Density-matrix bounds for H₃PNH⁺ as P–N–H1 bends, (7e, 6o)

The model geometry is Cs, with these bond lengths in Å: P–N 1.67; N–H1 1.03; P–H2, P–H4 1.40; P–H3 1.41. Angles: H3–P–N 121°, H2–P–N 106°, H1–N–P 120°. Dihedrals: H2–P–N–H1 123°, H3–P–N–H1 0°. From there the angle P–N–H1 is set to θ = 90°, 105°, 120°, 135°, 150°, 165° and 180°, the two arms turning rigidly. At each point H is the Coulomb Hamiltonian of 7 electrons in the 6 natural orbitals of a ²A″ CASSCF/cc-pVDZ solution, with 9 inner orbitals (7 a′, 2 a″) kept full. This finite model is defined by its integrals in double precision, and its lower bounds say nothing about the continuum.

Orbitals at 120° (Cs labels; main atomic weights):
1 (a′): on N; N 2s 66%, N 2p 23%
2 (a′): σ(N–H1); N 2p 54%, H1 1s 34%
3 (a′): σ(P–N); N 2p 63%, P 3p 25%
4 (a″): N 2p
5 (a′): σ*(P–N); P 3p 32%, N 2p 24%, P 3s 12%, non-valence 15%
6 (a′): σ*(N–H1); H1 1s 56%, N 2p 31%

E(θ) is H's lowest doublet eigenvalue, in millihartree (mEh) from −397.193 hartree. The correlation energy will mean its depth below Φ, the high-spin determinant of these orbitals with most weight in that state. How do the lower bounds hold up along this path, and what do they prove about its shape?

Energy bounds are rounded outwards (lower ones down, upper ones up). The gaps and percentages that follow come from the printed numbers.

⟨H⟩ is linear in the one- and two-electron density matrices (the moments), so its minimum under conditions that every state obeys is a lower bound, here certified in interval arithmetic. The minimizing moments are called the optimum. With annihilators a, occupations n = a†a and their total N, ⟨B†B⟩ ≥ 0 for any linear combination B of monomials aa (D), a†a† (Q) or a†a (G). For aaa (T1) or a†aa (T2), the three-electron terms cancel in ⟨B†B + BB†⟩ ≥ 0. With S_z = S = 1/2, the sum rules are ⟨X(N↑ − 4)⟩ = ⟨X(N↓ − 3)⟩ = ⟨XS₊⟩ = 0 for X = 1 or a†a.

Full CI gives the trial state Ψ (²A″), which is numerically exact, so the gaps below are the lower bounds' own slack.
θ | natural occupations | weight of Φ | correlation energy | E ≤
90° | 2.00 1.98 1.98 1.00 0.03 0.02 | 0.97 | 49.5 | −30.804
105° | 2.00 1.98 1.98 1.00 0.03 0.02 | 0.97 | 47.4 | −43.999
120° | 2.00 1.98 1.98 1.00 0.03 0.02 | 0.98 | 46.0 | −45.806
135° | 2.00 1.98 1.98 1.00 0.03 0.02 | 0.98 | 45.4 | −40.107
150° | 2.00 1.98 1.97 1.00 0.03 0.02 | 0.98 | 44.9 | −30.420
165° | 2.00 1.98 1.97 1.00 0.03 0.02 | 0.98 | 44.1 | −20.292
180° | 2.00 1.98 1.98 1.00 0.03 0.02 | 0.98 | 42.6 | −13.097

Lower bounds, with each gap as a share of the correlation energy:
θ | DQ | DQG | DQG+T1 | DQG+T1+T2
90° | −135.4 (211%) | −33.65 (5.7%) | −31.757 (1.9%) | −30.883 (0.16%)
105° | −136.1 (194%) | −46.68 (5.7%) | −44.893 (1.9%) | −44.068 (0.15%)
120° | −130.5 (184%) | −48.41 (5.7%) | −46.639 (1.8%) | −45.864 (0.13%)
135° | −121.4 (179%) | −42.65 (5.6%) | −40.863 (1.7%) | −40.153 (0.10%)
150° | −110.5 (178%) | −32.83 (5.4%) | −31.077 (1.5%) | −30.460 (0.089%)
165° | −99.6 (180%) | −22.54 (5.1%) | −20.836 (1.2%) | −20.328 (0.082%)
180° | −90.8 (182%) | −15.18 (4.9%) | −13.546 (1.1%) | −13.131 (0.080%)
mean seconds | 0.1 | 0.2 | 0.4 | 2.6

Next is the DQG optimum, uncertified. An eigenvalue is the least value of a condition's mean square over B with coefficients of norm 1 (– if above −10⁻⁵).
θ | DQG gap | largest difference from Ψ's occupations | T1 eigenvalue | T2 eigenvalue | gap closed by T1
90° | 2.846 | 0.0023 | −0.0021 | −0.0030 | 67%
105° | 2.681 | 0.0022 | −0.0018 | −0.0026 | 67%
120° | 2.604 | 0.0022 | −0.0021 | −0.0029 | 68%
135° | 2.543 | 0.0027 | −0.0023 | −0.0034 | 70%
150° | 2.41 | 0.0035 | −0.0022 | −0.0037 | 73%
165° | 2.248 | 0.0042 | −0.0023 | −0.0040 | 76%
180° | 2.083 | 0.0042 | −0.0022 | −0.0039 | 78%

At 90°, where the DQG gap is largest in mEh, Ψ has the leading weights |222100⟩ 0.973, |211111⟩ 0.0073, |220120⟩ 0.0070 (digits are occupations of that point's natural orbitals, in order). The DQG optimum violates T2, for example on orbitals 3 [σ(P–N)], 5 [σ*(P–N)] and 6 [σ*(N–H1)]. Take B₁ = a†₅↑a₆↓a₃↓ and B₂ = a†₆↑a₅↓a₃↓ (braces are anticommutators).
rounded mean of | Ψ | DQG
{B₁†, B₁} = n₃↓(1−n₅↑)n₆↓ + (1−n₃↓)n₅↑(1−n₆↓) = n₅↑ − n₃↓n₅↑ + n₃↓n₆↓ − n₅↑n₆↓ | 0.0139 | 0.0147
{B₂†, B₂} = n₃↓n₅↓(1−n₆↑) + (1−n₃↓)(1−n₅↓)n₆↑ | 0.0016 | −0.0002
{B₁†, B₂} = −[n₃↓ + (1−n₃↓)]a†₆↑a†₆↓a₅↓a₅↑ = −a†₆↑a†₆↓a₅↓a₅↑ | −0.0036 | −0.0037
The last column's −0.0002 for B₂ is already impossible, and the cross term makes it worse. For B = B₁ + 3B₂, ⟨B†B + BB†⟩ = 0.0147 − 9×0.0002 − 6×0.0037 = −0.0093, against 0.0067 in Ψ. Alone, this 2×2 block gives E ≥ −33.63, closing 0.7% of the gap.

That optimum also violates T1, for example on orbitals 1 [mainly s], 2 [σ(N–H1)], 3 [σ(P–N)] and 5 [σ*(P–N)]. Take B₁ = a₅↓a₃↓a₂↑ and B₂ = a₅↓a₃↓a₁↑.
rounded mean of | Ψ | DQG
{B₁†, B₁} = n₂↑n₃↓n₅↓ + (1−n₂↑)(1−n₃↓)(1−n₅↓) = 1 − n₂↑ − n₃↓ − n₅↓ + n₂↑n₃↓ + n₂↑n₅↓ + n₃↓n₅↓ | 0.0013 | 0.0002
{B₂†, B₂} = n₁↑n₃↓n₅↓ + (1−n₁↑)(1−n₃↓)(1−n₅↓) | 0.0015 | 0.0001
{B₁†, B₂} = [n₃↓n₅↓ − (1−n₃↓)(1−n₅↓)]a†₂↑a₁↑ = −(1 − n₃↓ − n₅↓)a†₂↑a₁↑ | −0.0005 | −0.0007
In the last column the cross term's size exceeds the Cauchy–Schwarz limit √(0.0002×0.0001) = 0.0001. For B = B₁ + B₂, ⟨B†B + BB†⟩ = 0.0002 + 0.0001 − 2×0.0007 = −0.0011, against 0.0018 in Ψ. Alone, this 2×2 block gains next to nothing.

At 120°, Ψ has the leading weights |222100⟩ 0.975, |220120⟩ 0.0085, |202102⟩ 0.0068. The DQG optimum violates T1, for example on orbitals 2 [σ(N–H1)], 3 [σ(P–N)], 5 [σ*(P–N)] and 6 [σ*(N–H1)]. Take B₁ = a₆↓a₃↓a₃↑ and B₂ = a₅↓a₃↑a₂↓.
rounded mean of | Ψ | DQG
{B₁†, B₁} = n₃↑n₃↓n₆↓ + (1−n₃↑)(1−n₃↓)(1−n₆↓) = 1 − n₃↑ − n₃↓ − n₆↓ + n₃↑n₃↓ + n₃↑n₆↓ + n₃↓n₆↓ | 0.0163 | 0.0164
{B₂†, B₂} = n₂↓n₃↑n₅↓ + (1−n₂↓)(1−n₃↑)(1−n₅↓) | 0.0035 | 0.0027
{B₁†, B₂} = −[n₃↑ + (1−n₃↑)]a†₃↓a†₆↓a₅↓a₂↓ = −a†₃↓a†₆↓a₅↓a₂↓ | 0.0069 | 0.0075
In the last column the cross term's size exceeds the Cauchy–Schwarz limit √(0.0164×0.0027) = 0.0067. For B = B₁ − 2B₂, ⟨B†B + BB†⟩ = 0.0164 + 4×0.0027 − 4×0.0075 = −0.0028, against 0.0027 in Ψ. Alone, this 2×2 block gains next to nothing.

That optimum also violates T2, for example on orbitals 2 [σ(N–H1)], 3 [σ(P–N)], 5 [σ*(P–N)] and 6 [σ*(N–H1)]. Take B₁ = a†₂↑a₃↓a₃↑ and B₂ = a†₆↑a₅↓a₃↑.
rounded mean of | Ψ | DQG
{B₁†, B₁} = (1−n₂↑)n₃↑n₃↓ + n₂↑(1−n₃↑)(1−n₃↓) = n₂↑ − n₂↑n₃↑ − n₂↑n₃↓ + n₃↑n₃↓ | 0.0167 | 0.0166
{B₂†, B₂} = n₃↑n₅↓(1−n₆↑) + (1−n₃↑)(1−n₅↓)n₆↑ | 0.0018 | 0.0004
{B₁†, B₂} = [n₃↑ + (1−n₃↑)]a†₃↓a†₆↑a₅↓a₂↑ = a†₃↓a†₆↑a₅↓a₂↑ | −0.0039 | −0.0037
In the last column the cross term's size exceeds the Cauchy–Schwarz limit √(0.0166×0.0004) = 0.0026. For B = B₁ + 4B₂, ⟨B†B + BB†⟩ = 0.0166 + 16×0.0004 − 8×0.0037 = −0.0066, against 0.0143 in Ψ. Alone, this 2×2 block gains next to nothing.

At 180°, Ψ has the leading weights |222100⟩ 0.977, |220120⟩ 0.0071, |211111⟩ 0.0055. The DQG optimum violates T1, for example on orbitals 2 [σ(N–H1)], 3 [on N] and 5, 6 [σ*(P–N, N–H1)]. Take B₁ = a₅↓a₅↑a₃↑ and B₂ = a₆↑a₅↑a₂↓.
rounded mean of | Ψ | DQG
{B₁†, B₁} = n₃↑n₅↑n₅↓ + (1−n₃↑)(1−n₅↑)(1−n₅↓) = 1 − n₃↑ − n₅↑ − n₅↓ + n₃↑n₅↑ + n₃↑n₅↓ + n₅↑n₅↓ | 0.0012 | 0.0014
{B₂†, B₂} = n₂↓n₅↑n₆↑ + (1−n₂↓)(1−n₅↑)(1−n₆↑) | 0.0015 | 0.0010
{B₁†, B₂} = [n₅↑ + (1−n₅↑)]a†₃↑a†₅↓a₆↑a₂↓ = a†₃↑a†₅↓a₆↑a₂↓ | 0.0011 | 0.0019
In the last column the cross term's size exceeds the Cauchy–Schwarz limit √(0.0014×0.0010) = 0.0012. For B = B₁ − B₂, ⟨B†B + BB†⟩ = 0.0014 + 0.0010 − 2×0.0019 = −0.0014, against 0.0005 in Ψ. Alone, this 2×2 block gains next to nothing.

One point's lower bound and another's upper bound enclose E(180°) − E(120°), which the trial energies put at 32.709.
conditions | at least | at most | width over that
DQG | −15.18 − (−45.806) = 30.626 | −13.097 − (−48.41) = 35.313 | 14%
DQG+T1 | −13.546 − (−45.806) = 32.26 | −13.097 − (−46.639) = 33.542 | 3.9%
DQG+T1+T2 | −13.131 − (−45.806) = 32.675 | −13.097 − (−45.864) = 32.767 | 0.28%
DQG+T1 proves that 120° is the lowest of these points in this orbital space, whereas DQG cannot rule out 105°.